Where Temple's bound loses for ¹A₁, ³B₂ and ¹B₂ in He₂H³⁺ (isosceles triangle with apex angle 90°, R = 2.5 bohr)

Two electrons move in the continuum around fixed nuclei: He(1) and He(2) are each a distance R from H, at an angle of 90°, where R = 2.5. In atomic units Ĥ = h₁ + h₂ + 1/r₁₂, with h = −∇²/2 − 2/r_He(1) − 1/r_H − 2/r_He(2). Energies omit the nuclear repulsion, 2·2/2.5 + 4/3.536 ≈ 2.731. The point group is C2v, with He(1) at (0, 1.77, −0.35), H at (0, 0, 1.41) and He(2) at (0, −1.77, −0.35). In each of the sectors ¹A₁ (totally symmetric), ³B₂ (transforming like y) and ¹B₂, the levels are E₀ ≤ E₁ ≤ …, with each multiplet counted once. How is a trial function's residual spread over kinetic energy, and what does weighting it gain?

Bounds are rounded outwards (lower ones and ρ down, upper ones up), and gaps and percentages come from the printed numbers. Gaps, w and w·m are rounded up, and shares of ‖r‖² down.

Certified lower bounds on the levels of h include −3.0068 (1a₁), −2.9569 (1b₂), −2.0245 (2a₁) and −1.5434 (3a₁). Their sums bound the levels of Ĥ, as the repulsion is positive. Bazley's projection, 1/r₁₂ ≥ (Q r₁₂ Q)⁻¹ with Q spanned by the pairs of 25 orbitals, restores part of it:

sector | some low configurations without repulsion | Bazley's E₀ ≥ | Bazley's E₁ ≥
¹A₁ | (1a₁)² −6.0136, (1b₂)² −5.9138, 1a₁ 2a₁ −5.0313 | −5.6719 | −4.9858
³B₂ | 1a₁ 1b₂ −5.9637, 1b₂ 2a₁ −4.9814, 1b₂ 3a₁ −4.5003 | −5.6683 | −4.5794
¹B₂ | 1a₁ 1b₂ −5.9637, 1b₂ 2a₁ −4.9814, 1b₂ 3a₁ −4.5003 | −4.9904 | −4.5147

For a normalized ψ of K symmetrized correlated Gaussians, λ = ⟨Ĥ⟩ is an upper bound and r = (Ĥ − λ)ψ is the residual. If λ < ρ ≤ E₁, then (Ĥ − E₀)(Ĥ − ρ) ≥ 0, which gives Temple's E₀ ≥ λ − ‖r‖²/(ρ − λ). Even with half its kinetic energy, h is certified to stay above −6. So with T the electrons' kinetic energy and any s > 0, Ĥ + c ≥ (T + s)/2 for c = 12 + s/2. Dividing the product by Ĥ + c discounts the residual's short wavelengths, and gives the weighted bound E₀ ≥ λ − μ(ρ + c)/(ρ − λ) for a certified μ ≥ 2⟨r|(T + s)⁻¹|r⟩. Both norms are rounded up far enough to cover the rounding of λ.

Both norms come from m(t) = ⟨r|exp(−tT)|r⟩, in which kinetic energies above about 1/t are damped: ‖r‖² = m(0), and μ must be at least 2∫exp(−st)m(t)dt over t > 0. That integrand is convex, so trapezoids overestimate it, and any μ ≥ Σ w·m will do. The weight w is exp(−st) times the lengths of the intervals beside t, with 2/s for the unbounded one. Each sector's first table has m for several bases, and that sum for the largest, all rounded up. Its second compares some smaller bases' gaps with their error, estimated by the height δ of their λ above the best one.

¹A₁ has ρ = −4.986, s = 2 and c = 13:

t | m, K = 16 | m, K = 64 | m, K = 256 | w | w·m
0 | 1.33 | 0.258 | 0.0642 | 1.00×10⁻⁶ | 6.42×10⁻⁸
1×10⁻⁶ | not computed | not computed | 0.00173 | 5.00×10⁻⁶ | 8.65×10⁻⁹
5×10⁻⁶ | not computed | 0.0399 | 0.000298 | 1.90×10⁻⁵ | 5.67×10⁻⁹
2×10⁻⁵ | not computed | 0.0133 | 0.000116 | 9.50×10⁻⁵ | 1.11×10⁻⁸
0.0001 | 0.271 | 0.00492 | 5.22×10⁻⁵ | 0.000480 | 2.51×10⁻⁸
0.0005 | 0.0770 | 0.00150 | 2.54×10⁻⁵ | 0.00190 | 4.83×10⁻⁸
0.002 | 0.0297 | 0.000448 | 1.27×10⁻⁵ | 0.00947 | 1.21×10⁻⁷
0.01 | 0.00929 | 0.000111 | 3.90×10⁻⁶ | 0.0471 | 1.84×10⁻⁷
0.05 | 0.00228 | 2.87×10⁻⁵ | 7.09×10⁻⁷ | 0.172 | 1.22×10⁻⁷
0.2 | 0.000611 | 6.43×10⁻⁶ | 1.01×10⁻⁷ | 0.637 | 6.44×10⁻⁸
1 | 5.65×10⁻⁵ | 4.94×10⁻⁷ | 4.84×10⁻⁹ | 0.244 | 1.19×10⁻⁹

The sum is at most 6.56×10⁻⁷. With μ = 6.56×10⁻⁷ and λ = −5.66898210 the gap is 6.56×10⁻⁷·8.014/0.68298210 ≤ 0.00000770, against Temple's 0.0642/0.68298210 ≤ 0.0940. So E₀ ∈ [−5.66898980, −5.66898210].

K | λ | δ | ‖r‖² | μ | Temple gap/δ | weighted gap/δ
1 | −5.281 | 0.388 | 9.80 | 0.711 | 86 | 50
2 | −5.575 | 0.0940 | 8.57 | 0.199 | 155 | 29
4 | −5.644 | 0.0250 | 5.77 | 0.0515 | 351 | 25
8 | −5.6650 | 0.00398 | 2.77 | 0.00754 | 1025 | 22
32 | −5.66887 | 0.000112 | 0.588 | 0.000247 | 7688 | 26

³B₂ has ρ = −4.58, s = 2 and c = 13:

t | m, K = 8 | m, K = 32 | m, K = 128 | w | w·m
0 | 2.70 | 0.503 | 0.0885 | 1.00×10⁻⁶ | 8.85×10⁻⁸
1×10⁻⁶ | not computed | not computed | 0.00641 | 5.00×10⁻⁶ | 3.21×10⁻⁸
5×10⁻⁶ | not computed | not computed | 0.00149 | 1.90×10⁻⁵ | 2.84×10⁻⁸
2×10⁻⁵ | not computed | 0.0762 | 0.000637 | 9.50×10⁻⁵ | 6.06×10⁻⁸
0.0001 | 1.29 | 0.0233 | 0.000222 | 0.000480 | 1.07×10⁻⁷
0.0005 | 0.469 | 0.00824 | 7.44×10⁻⁵ | 0.00190 | 1.42×10⁻⁷
0.002 | 0.123 | 0.00302 | 2.61×10⁻⁵ | 0.00947 | 2.48×10⁻⁷
0.01 | 0.0292 | 0.000686 | 7.54×10⁻⁶ | 0.0471 | 3.56×10⁻⁷
0.05 | 0.00658 | 0.000161 | 1.60×10⁻⁶ | 0.172 | 2.76×10⁻⁷
0.2 | 0.00150 | 3.11×10⁻⁵ | 2.64×10⁻⁷ | 0.637 | 1.69×10⁻⁷
1 | 0.000157 | 2.62×10⁻⁶ | 1.80×10⁻⁸ | 0.244 | 4.40×10⁻⁹

The sum is at most 1.52×10⁻⁶. With μ = 1.52×10⁻⁶ and λ = −5.6656111 the gap is 1.52×10⁻⁶·8.42/1.0856111 ≤ 0.0000118, against Temple's 0.0885/1.0856111 ≤ 0.0816. So E₀ ∈ [−5.6656229, −5.6656111].

K | λ | δ | ‖r‖² | μ | Temple gap/δ | weighted gap/δ
1 | −5.280 | 0.386 | 9.81 | 0.709 | 36 | 22
2 | −5.575 | 0.0906 | 8.58 | 0.197 | 95 | 18
4 | −5.642 | 0.0236 | 5.75 | 0.0497 | 229 | 17
8 | −5.6627 | 0.00291 | 2.70 | 0.00645 | 857 | 17
16 | −5.66512 | 0.000491 | 1.14 | 0.00111 | 2140 | 18

¹B₂ has ρ = −4.515, s = 2 and c = 13:

t | m, K = 16 | m, K = 64 | m, K = 256 | w | w·m
0 | 1.81 | 0.360 | 0.0626 | 5.00×10⁻⁶ | 3.13×10⁻⁷
5×10⁻⁶ | not computed | not computed | 0.00220 | 2.00×10⁻⁵ | 4.40×10⁻⁸
2×10⁻⁵ | not computed | 0.0693 | 0.000912 | 9.50×10⁻⁵ | 8.67×10⁻⁸
0.0001 | not computed | 0.0245 | 0.000305 | 0.000480 | 1.47×10⁻⁷
0.0005 | 0.354 | 0.00772 | 0.000103 | 0.00190 | 1.96×10⁻⁷
0.002 | 0.128 | 0.00274 | 4.21×10⁻⁵ | 0.00947 | 3.99×10⁻⁷
0.01 | 0.0404 | 0.000742 | 1.28×10⁻⁵ | 0.0471 | 6.03×10⁻⁷
0.05 | 0.0103 | 0.000177 | 2.90×10⁻⁶ | 0.172 | 4.99×10⁻⁷
0.2 | 0.00229 | 3.83×10⁻⁵ | 4.92×10⁻⁷ | 0.637 | 3.14×10⁻⁷
1 | 0.000225 | 2.83×10⁻⁶ | 2.68×10⁻⁸ | 0.244 | 6.54×10⁻⁹

The sum is at most 2.61×10⁻⁶. With μ = 2.61×10⁻⁶ and λ = −4.9224557 the gap is 2.61×10⁻⁶·8.485/0.4074557 ≤ 0.0000544, against Temple's 0.0626/0.4074557 ≤ 0.154. So E₀ ∈ [−4.9225101, −4.9224557].

K | λ | δ | ‖r‖² | μ | Temple gap/δ | weighted gap/δ
1 | −4.557 | 0.365 | 6.73 | 0.605 | 439 | 335
2 | −4.799 | 0.123 | 6.18 | 0.196 | 177 | 48
4 | −4.870 | 0.0525 | 4.34 | 0.0793 | 233 | 36
8 | −4.904 | 0.0185 | 3.19 | 0.0350 | 443 | 41

At most 2.72 m(t) of ‖r‖² can lie at kinetic energies T < 1/t, so the rest lies higher. That share is shown for the largest basis, using a lower bound on its ‖r‖². The table also gives the factors by which the error and the two norms fall as K grows, and the enclosure's width relative to the ionization energy (the ion's ground energy, from a separate trial function, less this level's upper bound: −3.006 + 5.668 = 2.662 for ¹A₁, −3.006 + 5.665 = 2.659 for ³B₂, −3.006 + 4.922 = 1.916 for ¹B₂).

sector | share of ‖r‖² | K | δ falls by | μ by | ‖r‖² by | width | seconds for the largest basis
¹A₁ | 1 − 2.72·0.00173/0.0640 ≥ 92% at T > 1000000 | 4 → 32 | 223 | 209 | 9.8 | 0.00029% | 51
³B₂ | 1 − 2.72·0.00641/0.0883 ≥ 80% at T > 1000000 | 4 → 16 | 48 | 45 | 5.0 | 0.00044% | 14
¹B₂ | 1 − 2.72·0.00220/0.0624 ≥ 90% at T > 200000 | 2 → 8 | 6.6 | 5.6 | 1.9 | 0.0028% | 48